Lower bounds from smaller clusters, for charges (−1, +2, −2, −1, +2) of masses (5, 3, 3, 1.5, 1) in a plane

Five point charges move in a continuous plane, with H = Σ pᵢ²/2mᵢ + Σᵢ<ⱼ qᵢqⱼ/rᵢⱼ and ħ = 1. Particles 1 to 5 have charges −1, +2, −2, −1, +2 and masses 5, 3, 3, 1.5, 1. E is the bottom of the spectrum, at zero total momentum. Labels such as 12 name groups of particles. Bound E by splitting H.

Bounds are rounded outwards (lower ones down, upper ones up), with each ν in the sums over pairs rounded down. Gaps, and percentages of them, come from the printed numbers.

If H is split into pieces, E is at least the sum of their ground energies. An attraction −g/r with kinetic energy νk²/2, where the momentum k is conjugate to the separation, has the ground energy −2g²/ν. An isolated pair has ν = 1/mᵢ + 1/mⱼ:
attracting pairs | g | ν | energy alone
12 | 2 | 8/15 | −15
15 | 2 | 1.2 | −20/3
23 | 4 | 2/3 | −48
24 | 2 | 1 | −8
35 | 4 | 4/3 | −24
45 | 2 | 5/3 | −4.8

Drop the repulsions (13, 14, 25, 34) and divide each particle's kinetic energy equally among its attractions. Rounded down, the pairs get ν₁₂ = 0.2111; ν₁₅ = 13/30; ν₂₃ = 5/18; ν₂₄ = 4/9; ν₃₅ = 0.5; ν₄₅ = 2/3, so E ≥ −2[4/0.2111 + 4/(13/30) + 16/(5/18) + 4/(4/9) + 16/0.5 + 4/(2/3)] ≥ −265.56. Better, particle 1 gives all to 12; 2 gives 0.27 to 12 and 0.73 to 23; 3 gives all to 23; 4 gives 0.5 to 24 and 0.5 to 45; 5 gives 0.33 to 15 and 0.67 to 35. Then ν₁₂ = 0.29; ν₁₅ = 0.33; ν₂₃ = 0.5766; ν₂₄ = ν₄₅ = 1/3; ν₃₅ = 0.67, and E ≥ −2[4/0.29 + 4/0.33 + 16/0.5766 + 2 × 4/(1/3) + 16/0.67] ≥ −203.09.

At zero total momentum p₁ can be eliminated, and any combination Σcₙpₙ with cⱼ − cᵢ = 1 (and c₁ = 0) is conjugate to the separation of i and j. A semidefinite program picks
k₁₂ = p₂ + 0.719p₃ + 0.611p₄ + 0.532p₅, ν₁₂ = 0.363
k₁₅ = 0.287p₂ + 0.358p₃ + 0.365p₄ + p₅, ν₁₅ = 0.495
k₂₃ = −0.411p₂ + 0.589p₃ + 0.02p₄ + 0.194p₅, ν₂₃ = 0.6
k₂₄ = −0.158p₂ − 0.038p₃ + 0.842p₄ + 0.059p₅, ν₂₄ = 0.571
k₃₅ = −0.114p₂ − 0.277p₃ + 0.032p₄ + 0.723p₅, ν₃₅ = 0.933
k₄₅ = −0.025p₂ + 0.013p₃ − 0.631p₄ + 0.369p₅, ν₄₅ = 0.649
To three decimals, Σνk² is 0.532p₂² + 0.532p₃² + 0.866p₄² + 1.198p₅² + 0.399p₂·p₃ + 0.399p₂·p₄ + 0.398p₂·p₅ + 0.399p₃·p₄ + 0.399p₃·p₅ + 0.4p₄·p₅, and twice the kinetic energy is 0.533p₂² + 0.533p₃² + 0.867p₄² + 1.2p₅² + 0.4p₂·p₃ + 0.4p₂·p₄ + 0.4p₂·p₅ + 0.4p₃·p₄ + 0.4p₃·p₅ + 0.4p₄·p₅. Unrounded, the latter minus the former is positive semidefinite. So E ≥ −2[4/0.363 + 4/0.495 + 16/0.6 + 4/0.571 + 16/0.933 + 4/0.649] ≥ −152.17.

A triple can also keep part of a repulsion. Each takes a positive part of the kinetic form, which fixes its three ν (rounded here, with their shares of the isolated values; the rest of each is spent in triples that lack that pair). Its energy is at least inf (hφ)/φ for its Hamiltonian h and any φ > 0 (Barta). Here log φ is a polynomial of 255 terms in compactified distances, and Bernstein expansions verify the infimum. With optimized shares:
125: potential −0.48/r₁₂ − 0.88/r₁₅ + 0.72/r₂₅, with ν₁₂ = 0.1264 (24%), ν₁₅ = 0.3113 (26%), ν₂₅ = 0.0669 (5.0%). Its pair 15 alone would have −4.975, and the triple is above −5.053.
123: potential −1.52/r₁₂ − 1.12/r₂₃ + 1.72/r₁₃, with ν₁₂ = 0.3296 (62%), ν₂₃ = 0.1862 (28%), ν₁₃ = 0.0752 (14%). Its pair 12 alone would have −14.02, and the triple is above −14.234.
234: potential −0.88/r₂₃ − 1.96/r₂₄ + 1.62/r₃₄, with ν₂₃ = 0.1502 (23%), ν₂₄ = 0.6552 (66%), ν₃₄ = 0.3227 (32%). Its pair 24 alone would have −11.73, and the triple is above −11.898.
235: potential −2/r₂₃ − 3.4/r₃₅ + 3.24/r₂₅, with ν₂₃ = 0.3229 (48%), ν₃₅ = 0.8690 (65%), ν₂₅ = 0.4036 (30%). Its pair 35 alone would have −26.61, and the triple is above −27.041.
245: potential −0.04/r₂₄ − 0.06/r₄₅ + 0.04/r₂₅, with ν₂₄ = 0.02269 (2.3%), ν₄₅ = 0.03434 (2.1%), ν₂₅ = 0.00243 (0.18%). Its pair 45 alone would have −0.210, and the triple is above −0.284, by a smaller φ of 71 terms.
135: potential −0.44/r₁₅ − 0.32/r₃₅ + 0.28/r₁₃, with ν₁₅ = 0.1920 (16%), ν₃₅ = 0.1400 (11%), ν₁₃ = 0.0104 (2.0%). Its pair 15 alone would have −2.017, and the triple is above −2.896, by a smaller φ of 71 terms.
145: potential −0.68/r₁₅ − 1.36/r₄₅ + 1/r₁₄, with ν₁₅ = 0.2630 (22%), ν₄₅ = 0.6787 (41%), ν₁₄ = 0.1357 (16%). Its pair 45 alone would have −5.450, and the triple is above −5.538.
345: potential −0.28/r₃₅ − 0.58/r₄₅ + 0.38/r₃₄, with ν₃₅ = 0.1067 (8.0%), ν₄₅ = 0.2867 (17%), ν₃₄ = 0.0623 (6.2%). Its pair 45 alone would have −2.347, and the triple is above −2.485.
No attraction goes to 124. So E ≥ −5.053 − 14.234 − 11.898 − 27.041 − 0.284 − 2.896 − 5.538 − 2.485 ≥ −69.43.

From above, 300 correlated Gaussians give E ≤ −58.51, in ball arithmetic. Relative to that energy:
pieces | E ≥ | gap | seconds
pairs, equal shares | −265.56 | 354% | –
pairs, tuned shares | −203.09 | 247% | –
pairs, mixed momenta | −152.17 | 160% | 0.05
triples | −69.43 | 19% | 630
Thus −69.43 ≤ E ≤ −58.51, from the row for triples. Triples close 88% of the gap that pairs leave.

The rest is uncertified. The triples' own trial energies add up to −68.15, so up to about 12% of their gap comes from bounding them, and the rest from the splitting. With the repulsions dropped, the best triples would give about −146. In the Gaussian state the repulsion is 11.3 (13), 3.29 (14), 18.8 (25) and 6.82 (34), or 43% of the pairs' gap of 93.66. Each triple's mean in that state exceeds its bound. The last column is the loss, relative to |E|, of the best splitting without that triple and its copies.
triple | mean | excess, over all copies | loss without it
125 | −3.411 | 1.642 | 1.8%
123 | −12.513 | 1.721 | 17%
234 | −10.508 | 1.390 | 8.0%
235 | −24.637 | 2.404 | 30%
245 | −0.117 | 0.167 | under 0.5%
135 | −1.749 | 1.147 | 0.57%
145 | −3.942 | 1.596 | 3.3%
345 | −1.643 | 0.842 | 0.61%

The relaxations' optimal ⟨1/r⟩, beside the Gaussian state's:
pairs | coupling | pairs' optimum | triples' optimum | Gaussians
12 | −2 | 22.0 | 11 | 7.24
13 | +2 | dropped | 4.7 | 5.66
14 | +1 | dropped | 3.3 | 3.29
15 | −2 | 16.2 | 8.4 | 6.67
23 | −4 | 26.7 | 17 | 22.4
24 | −2 | 14.0 | 7.2 | 3.74
25 | +4 | dropped | 3.8 | 4.69
34 | +2 | dropped | 3.5 | 3.41
35 | −4 | 17.1 | 9.2 | 5.96
45 | −2 | 12.3 | 6.3 | 4.32